Where Temple's bound loses for ¹A₁, ³B₂ and ¹B₂ in Be₂H⁷⁺ (equilateral triangle, R = 1.5 bohr)

Two electrons move in the continuum around fixed nuclei: Be(1), Be(2) and H form an equilateral triangle of side R, where R = 1.5. In atomic units Ĥ = h₁ + h₂ + 1/r₁₂, with h = −∇²/2 − 4/r_Be(1) − 4/r_Be(2) − 1/r_H. Energies omit the nuclear repulsion, 2·4/1.5 + 16/1.5 = 16. The point group is C2v, with Be(1) at (0, 0.75, −0.14), Be(2) at (0, −0.75, −0.14) and H at (0, 0, 1.15). In each of the sectors ¹A₁ (totally symmetric), ³B₂ (transforming like y) and ¹B₂, the levels are E₀ ≤ E₁ ≤ …, with each multiplet counted once. How is a trial function's residual spread over kinetic energy, and what does weighting it gain?

Bounds are rounded outwards (lower ones and ρ down, upper ones up), and gaps and percentages come from the printed numbers. Gaps, w and w·m are rounded up, and shares of ‖r‖² down.

Certified lower bounds on the levels of h include −11.544 (1a₁), −11.188 (1b₂), −6.008 (2a₁) and −5.477 (3a₁). Their sums bound the levels of Ĥ, as the repulsion is positive. Bazley's projection, 1/r₁₂ ≥ (Q r₁₂ Q)⁻¹ with Q spanned by the pairs of 36 orbitals, restores part of it:

sector | some low configurations without repulsion | Bazley's E₀ ≥ | Bazley's E₁ ≥
¹A₁ | (1a₁)² −23.088, (1b₂)² −22.376, 1a₁ 2a₁ −17.552 | −22.127 | −20.519
³B₂ | 1a₁ 1b₂ −22.732, 1b₂ 2a₁ −17.196, 1b₂ 3a₁ −16.665 | −22.041 | −16.362
¹B₂ | 1a₁ 1b₂ −22.732, 1b₂ 2a₁ −17.196, 1b₂ 3a₁ −16.665 | −20.615 | −16.285

For a normalized ψ of K symmetrized correlated Gaussians, λ = ⟨Ĥ⟩ is an upper bound and r = (Ĥ − λ)ψ is the residual. If λ < ρ ≤ E₁, then (Ĥ − E₀)(Ĥ − ρ) ≥ 0, which gives Temple's E₀ ≥ λ − ‖r‖²/(ρ − λ). Even with half its kinetic energy, h is certified to stay above −23. So with T the electrons' kinetic energy and any s > 0, Ĥ + c ≥ (T + s)/2 for c = 46 + s/2. Dividing the product by Ĥ + c discounts the residual's short wavelengths, and gives the weighted bound E₀ ≥ λ − μ(ρ + c)/(ρ − λ) for a certified μ ≥ 2⟨r|(T + s)⁻¹|r⟩. Both norms are rounded up far enough to cover the rounding of λ.

Both norms come from m(t) = ⟨r|exp(−tT)|r⟩, in which kinetic energies above about 1/t are damped: ‖r‖² = m(0), and μ must be at least 2∫exp(−st)m(t)dt over t > 0. That integrand is convex, so trapezoids overestimate it, and any μ ≥ Σ w·m will do. The weight w is exp(−st) times the lengths of the intervals beside t, with 2/s for the unbounded one. Each sector's first table has m for several bases, and that sum for the largest, all rounded up. Its second compares some smaller bases' gaps with their error, estimated by the height δ of their λ above the best one.

¹A₁ has ρ = −20.519, s = 10 and c = 51:

t | m, K = 8 | m, K = 32 | m, K = 128 | w | w·m
0 | 48.5 | 8.64 | 1.62 | 2.00×10⁻⁷ | 3.24×10⁻⁷
2×10⁻⁷ | not computed | not computed | 0.254 | 1.00×10⁻⁶ | 2.54×10⁻⁷
1×10⁻⁶ | not computed | not computed | 0.0722 | 4.80×10⁻⁶ | 3.47×10⁻⁷
5×10⁻⁶ | not computed | 1.80 | 0.0196 | 1.90×10⁻⁵ | 3.73×10⁻⁷
2×10⁻⁵ | not computed | 0.822 | 0.00731 | 9.50×10⁻⁵ | 6.95×10⁻⁷
0.0001 | 14.2 | 0.277 | 0.00238 | 0.000480 | 1.15×10⁻⁶
0.0005 | 4.82 | 0.0660 | 0.000677 | 0.00190 | 1.29×10⁻⁶
0.002 | 1.69 | 0.0208 | 0.000212 | 0.00932 | 1.98×10⁻⁶
0.01 | 0.279 | 0.00486 | 4.45×10⁻⁵ | 0.0435 | 1.94×10⁻⁶
0.05 | 0.0524 | 0.000880 | 5.99×10⁻⁶ | 0.116 | 6.95×10⁻⁷
0.2 | 0.0110 | 0.000106 | 6.63×10⁻⁷ | 0.0474 | 3.15×10⁻⁸

The sum is at most 9.08×10⁻⁶. With μ = 9.08×10⁻⁶ and λ = −22.109844 the gap is 9.08×10⁻⁶·30.481/1.590844 ≤ 0.000174, against Temple's 1.62/1.590844 ≤ 1.02. So E₀ ∈ [−22.110018, −22.109844].

K | λ | δ | ‖r‖² | μ | Temple gap/δ | weighted gap/δ
1 | −20.523 | 1.59 | 157 | 2.76 | 24686 | 13228
2 | −21.707 | 0.403 | 138 | 0.784 | 288 | 50
4 | −21.987 | 0.123 | 92.6 | 0.203 | 513 | 34
8 | −22.085 | 0.0248 | 48.5 | 0.0553 | 1249 | 43

³B₂ has ρ = −16.362, s = 10 and c = 51:

t | m, K = 8 | m, K = 32 | m, K = 128 | w | w·m
0 | 29.3 | 6.67 | 1.28 | 2.00×10⁻⁷ | 2.56×10⁻⁷
2×10⁻⁷ | not computed | not computed | 0.0949 | 1.00×10⁻⁶ | 9.49×10⁻⁸
1×10⁻⁶ | not computed | not computed | 0.0166 | 4.80×10⁻⁶ | 7.97×10⁻⁸
5×10⁻⁶ | not computed | 0.708 | 0.00447 | 1.90×10⁻⁵ | 8.50×10⁻⁸
2×10⁻⁵ | 10.6 | 0.237 | 0.00166 | 9.50×10⁻⁵ | 1.58×10⁻⁷
0.0001 | 3.61 | 0.0644 | 0.000623 | 0.000480 | 3.00×10⁻⁷
0.0005 | 1.19 | 0.0221 | 0.000213 | 0.00190 | 4.05×10⁻⁷
0.002 | 0.350 | 0.00699 | 7.42×10⁻⁵ | 0.00932 | 6.92×10⁻⁷
0.01 | 0.0740 | 0.00150 | 1.45×10⁻⁵ | 0.0435 | 6.31×10⁻⁷
0.05 | 0.0241 | 0.000232 | 1.59×10⁻⁶ | 0.116 | 1.85×10⁻⁷
0.2 | 0.00482 | 3.14×10⁻⁵ | 1.42×10⁻⁷ | 0.0474 | 6.74×10⁻⁹

The sum is at most 2.90×10⁻⁶. With μ = 2.90×10⁻⁶ and λ = −22.0316328 the gap is 2.90×10⁻⁶·34.638/5.6696328 ≤ 0.0000178, against Temple's 1.28/5.6696328 ≤ 0.226. So E₀ ∈ [−22.0316506, −22.0316328].

K | λ | δ | ‖r‖² | μ | Temple gap/δ | weighted gap/δ
2 | −21.687 | 0.345 | 138 | 0.753 | 75 | 14
4 | −21.951 | 0.0806 | 91.8 | 0.181 | 204 | 14
8 | −22.0236 | 0.00803 | 29.3 | 0.0151 | 644 | 12
16 | −22.0306 | 0.00103 | 18.3 | 0.00249 | 3134 | 15
32 | −22.03151 | 0.000123 | 6.67 | 0.000302 | 9565 | 15

¹B₂ has ρ = −16.285, s = 10 and c = 51:

t | m, K = 16 | m, K = 64 | m, K = 256 | w | w·m
0 | 22.1 | 3.54 | 0.986 | 2.00×10⁻⁷ | 1.98×10⁻⁷
2×10⁻⁷ | not computed | not computed | 0.0438 | 1.00×10⁻⁶ | 4.38×10⁻⁸
1×10⁻⁶ | not computed | 0.646 | 0.00644 | 4.80×10⁻⁶ | 3.10×10⁻⁸
5×10⁻⁶ | not computed | 0.193 | 0.00186 | 1.90×10⁻⁵ | 3.54×10⁻⁸
2×10⁻⁵ | 6.70 | 0.0863 | 0.000814 | 9.50×10⁻⁵ | 7.74×10⁻⁸
0.0001 | 1.67 | 0.0275 | 0.000352 | 0.000480 | 1.69×10⁻⁷
0.0005 | 0.450 | 0.00633 | 0.000122 | 0.00190 | 2.32×10⁻⁷
0.002 | 0.173 | 0.00195 | 4.22×10⁻⁵ | 0.00932 | 3.94×10⁻⁷
0.01 | 0.0444 | 0.000480 | 1.05×10⁻⁵ | 0.0435 | 4.57×10⁻⁷
0.05 | 0.00836 | 7.37×10⁻⁵ | 1.38×10⁻⁶ | 0.116 | 1.61×10⁻⁷
0.2 | 0.00146 | 5.98×10⁻⁶ | 1.36×10⁻⁷ | 0.0474 | 6.45×10⁻⁹

The sum is at most 1.81×10⁻⁶. With μ = 1.81×10⁻⁶ and λ = −20.3964873 the gap is 1.81×10⁻⁶·34.715/4.1114873 ≤ 0.0000153, against Temple's 0.986/4.1114873 ≤ 0.240. So E₀ ∈ [−20.3965026, −20.3964873].

K | λ | δ | ‖r‖² | μ | Temple gap/δ | weighted gap/δ
4 | −20.311 | 0.0855 | 74.1 | 0.179 | 215 | 18
8 | −20.377 | 0.0195 | 42.5 | 0.0428 | 533 | 19
16 | −20.3927 | 0.00379 | 22.1 | 0.00733 | 1420 | 16
32 | −20.39606 | 0.000427 | 9.30 | 0.000984 | 5298 | 19
64 | −20.396451 | 3.63×10⁻⁵ | 3.54 | 9.15×10⁻⁵ | 23719 | 21

At most 2.72 m(t) of ‖r‖² can lie at kinetic energies T < 1/t, so the rest lies higher. That share is shown for the largest basis, using a lower bound on its ‖r‖². The table also gives the factors by which the error and the two norms fall as K grows, and the enclosure's width relative to the ionization energy (the ion's ground energy, from a separate trial function, less this level's upper bound: −11.541 + 22.109 = 10.568 for ¹A₁, −11.541 + 22.031 = 10.490 for ³B₂, −11.541 + 20.396 = 8.855 for ¹B₂).

sector | share of ‖r‖² | K | δ falls by | μ by | ‖r‖² by | width | seconds for the largest basis
¹A₁ | 1 − 2.72·0.0722/1.61 ≥ 87% at T > 1000000 | 2 → 8 | 16 | 14 | 2.8 | 0.0016% | 28
³B₂ | 1 − 2.72·0.0949/1.27 ≥ 79% at T > 5000000 | 8 → 32 | 65 | 50 | 4.4 | 0.00017% | 29
¹B₂ | 1 − 2.72·0.0438/0.983 ≥ 87% at T > 5000000 | 16 → 64 | 104 | 80 | 6.2 | 0.00017% | 100